Which solvable potential comes closest to a sum of two powers in two dimensions?

In the continuum in two dimensions, H = −∇² + V(r) (ħ = 1, mass ½), with V(r) = r² + 4√r. With n radial nodes, bound the levels (n = 0, |m| = 1), (n = 1, m = 0), (n = 0, |m| = 2) and (n = 2, m = 0) by pointwise comparison with solvable potentials. Errors, in brackets, are relative to the kinetic energy.

Bounds are rounded outwards (lower ones down, upper ones up); bounds on U − W may have an extra margin. Errors and the gap come from the printed numbers.

Let U be V plus the centrifugal term. If U − W ≥ c everywhere, min–max puts each level above c plus W's level, and U − W ≤ c puts it below. Each c is proved in interval arithmetic, for rounded parameters. Only some of the forms tried are listed. On each side the last is the best, leaving aside any that barely improves on a simpler one. Errors are measured from the middle of the node count's interval.

For n = 0, |m| = 1, U = r² + 4√r + 0.75/r², and a validated node count gives 8.3759 < E < 8.3760, with a kinetic energy near 2.60.
- The pseudoharmonic form, W = s(s − 1)/r² + b²r², has the level b(4n + 2s + 1). With s = 1.15 and b = 1: W = 0.1725/r² + r² and U − W ≥ 4.48, tightest at r ≈ 0.80. Adding 1·3.3 ≈ 3.300 gives E ≥ 7.78 (23%).
- The Pöschl–Teller form, W = α²s(s − 1)/sinh²(αr) − α²b(b + 1) sech²(αr), has the level −α²(b − s − 2n)² if b > s + 2n. With α = 0.35, s = 1.42 and b = 11.5: W = 0.073059/sinh²(0.35r) − 17.609375 sech²(0.35r) and U − W ≥ 20.7631, tightest at r ≈ 0.63 and 1.5. Adding −(0.35·10.08)² ≈ −12.4468 gives E ≥ 8.316 (2.3%).
- Oscillator, with s = 1.5 and b = 1.32: W = 0.75/r² + 1.7424r² and U − W ≤ 3.314, tightest at r ≈ 1.2. Adding 1.32·4 ≈ 5.280 gives E ≤ 8.60 (8.6%).
- The trigonometric Rosen–Morse form, W = s(s − 1)α²/sin²(αr) − bα cot(αr), has the level −b²/(2n + 2s)² + α²(n + s)² inside a wall at π/α. With α = 1, s = 1.96 and b = 4.27: W = 1.8816/sin²(r) − 4.27 cot(r) and U − W ≤ 5.905, tightest at r ≈ 0.68 and 1.6. Adding 1.96² − (4.27/3.92)² ≈ 2.6551 gives E ≤ 8.57 (7.5%).
- From above, the search found no gain from moving s away from 1.5 in the oscillator form.
The gap is 9.8%. This is how far the two best curves lie from U:
r | 0.39 | 0.71 | 1.1 | 1.6 | 2.2
probability inside r | 2% | 15% | 48% | 84% | 98%
Pöschl–Teller, below | 0.206 | 0.005 | 0.030 | 0.005 | 0.303
trigonometric Rosen–Morse, above | 0.954 | 0.003 | 0.076 | 0.0003 | 0.964

For n = 1, m = 0, U = r² + 4√r − 0.25/r², and a validated node count gives 10.664 < E < 10.665, with a kinetic energy near 3.62.
- Pöschl–Teller, with α = 0.59, s = 0.5 and b = 5.84: W = −0.087025/sinh²(0.59r) − 13.90506336 sech²(0.59r) and U − W ≥ 13.875, tightest at r ≈ 0 and 1.8. Adding −(0.59·3.34)² ≈ −3.883 gives E ≥ 9.99 (19%).
- Trigonometric Rosen–Morse, with α = 1, s = 1.3 and b = 3.75: W = 0.39/sin²(r) − 3.75 cot(r) and U − W ≤ 7.434, tightest at r ≈ 0.38 and 2.1. Adding 2.3² − (3.75/4.6)² ≈ 4.625 gives E ≤ 12.06 (39%).
- Oscillator, with s = 0.5 and b = 1.23: W = −0.25/r² + 1.5129r² and U − W ≤ 3.748, tightest at r ≈ 1.6. Adding 1.23·6 ≈ 7.380 gives E ≤ 11.13 (13%).

For n = 0, |m| = 2, U = r² + 4√r + 3.75/r², and a validated node count gives 10.9658 < E < 10.9659, with a kinetic energy near 3.67.
- Pseudoharmonic, with s = 2.02 and b = 1: W = 2.0604/r² + r² and U − W ≥ 5.552, tightest at r ≈ 1.2. Adding 1·5.04 ≈ 5.040 gives E ≥ 10.59 (10%).
- Pöschl–Teller, with α = 0.21, s = 2.38 and b = 28.7: W = 0.14484204/sinh²(0.21r) − 37.590399 sech²(0.21r) and U − W ≥ 41.4873, tightest at r ≈ 1.9. Adding −(0.21·26.32)² ≈ −30.5499 gives E ≥ 10.937 (0.79%).
- Oscillator, with s = 2.5 and b = 1.23: W = 3.75/r² + 1.5129r² and U − W ≤ 3.748, tightest at r ≈ 1.6. Adding 1.23·6 ≈ 7.380 gives E ≤ 11.13 (4.5%).
- Trigonometric Rosen–Morse, with α = 0.77, s = 3.16 and b = 7.98: W = 4.04689824/sin²(0.77r) − 6.1446 cot(0.77r) and U − W ≤ 6.7359, tightest at r ≈ 1.0 and 2.0. Adding 2.4332² − (7.98/6.32)² ≈ 4.3262 gives E ≤ 11.063 (2.6%).

For n = 2, m = 0, U = r² + 4√r − 0.25/r², and a validated node count gives 15.342 < E < 15.343, with a kinetic energy near 5.69.
- Pöschl–Teller, with α = 0.37, s = 0.5 and b = 12.7: W = −0.034225/sinh²(0.37r) − 23.819231 sech²(0.37r) and U − W ≥ 23.743, tightest at r ≈ 0 and 2.4. Adding −(0.37·8.2)² ≈ −9.205 gives E ≥ 14.53 (14%).
- Trigonometric Rosen–Morse, with α = 0.83, s = 1.47 and b = 5.35: W = 0.47596101/sin²(0.83r) − 4.4405 cot(0.83r) and U − W ≤ 9.543, tightest at r ≈ 0.38 and 2.7. Adding 2.8801² − (5.35/6.94)² ≈ 7.701 gives E ≤ 17.25 (34%).
- Oscillator, with s = 0.5 and b = 1.15: W = −0.25/r² + 1.3225r² and U − W ≤ 4.375, tightest at r ≈ 2.1. Adding 1.15·10 ≈ 11.500 gives E ≤ 15.88 (9.4%).

By these comparisons, the step from (n = 0, |m| = 1) up to (n = 1, m = 0) is between 1.4 and 2.9, which proves their order.